A Delsarte–Yudin test of the harmonic frame {0, 1, 3, 7} modulo 12 as a ground state of exp(−2r)/r on ℂP³

N = 12 pure states of a system with 4 levels act as classical particles. Unit vectors x and y have the distance r = √(1 − |⟨x,y⟩|²). The energy E sums exp(−2r)/r over all 66 pairs, and E₀ is its minimum. The candidate is the states with amplitudes ω^(ja)/√4, where ω = exp(2πi/12), a runs over 0, 1, 3, 7, and j = 0, …, 11.

Bounds are rounded outwards (lower ones down, upper ones up). Unlike other decimals, differences from a bound (also as percentages) use its printed value.

Among the a, the differences 1, 2, …, 6 modulo 12 occur 1, 1, 1, 1, 1, 2 times. So |Σ ω^(ja)|² = 2, 4, 2, 4, 2, 4 for j = 1, …, 6, and dividing by 16 gives the squared overlaps.

Write exp(−2r)/r as f(t), with t = |⟨x,y⟩|². The zonal polynomials of ℂP³ are P₁ = (4t − 1)/3, P₂ = (15t² − 10t + 1)/6, P₃ = (56t³ − 63t² + 18t − 1)/10, … Decimals are calculated from unrounded values, and then rounded.
t | partners n | f | P₁ | P₂ | P₃
1/8 | 6 | 0.1646286 | −1/6 | −1/384 | 3/80
1/4 | 5 | 0.204291 | 0 | −3/32 | 7/160
So E/N = ½ Σ n f = 1.004613. The candidate's structure factors S_k = 1 + Σ n P_k are S₁ = 0, S₂ = 33/64, S₃ = 231/160, so it's a 1-design. Any configuration's S_k are sums of squares, and for h = Σ c_k P_k,
2E/N = 12c₀ − h(1) + Σ n (f − h) + Σ_(k≥1) c_k S_k.
A bound needs h ≤ f and c₁, c₂, … ≥ 0.

Interpolating f at its own 1/8, 1/8, 1/4, 1/4 gives Newton coefficients 0.1646286, 0.2700689, 0.3778403, 0.4838371, and h = 0.22602 + 0.3835364 P₁ + 0.2720954 P₂ + 0.08639949 P₃. It proves E₀/N ≥ 0.8720, and misses the candidate by (c₂S₂ + c₃S₃)/2 ≈ 0.133.

With S₁ = 0 the 11 partners have the mean t = 2/11, so Jensen's inequality suggests a tangent there. At t = 2/11, f = 0.1810951 and f′ = 0.3108775, so the tangent is h = 0.2022913 + 0.2331581 P₁. The slack f − h = (t − 2/11)² f⁽²⁾(ξ)/2 is nonnegative, like every derivative of f. Hence E₀/N ≥ (12c₀ − h(1))/2 ≈ (12 × 0.2022913 − 0.4354494)/2, and
0.99602 ≤ E₀/N ≤ 1.00462.

These bounds differ by 0.00860, which is 2.9% of the 0.299 saved over random positions. Of the slack, 41.8% comes from t = 1/8 and 58.2% from t = 1/4. The candidate is not a ground state: numerical descent reaches a verified E/N ≤ 0.99644, which is below the candidate's E/N by 0.00817, or 95% of the gap. So 0.99602 ≤ E₀/N ≤ 0.99644.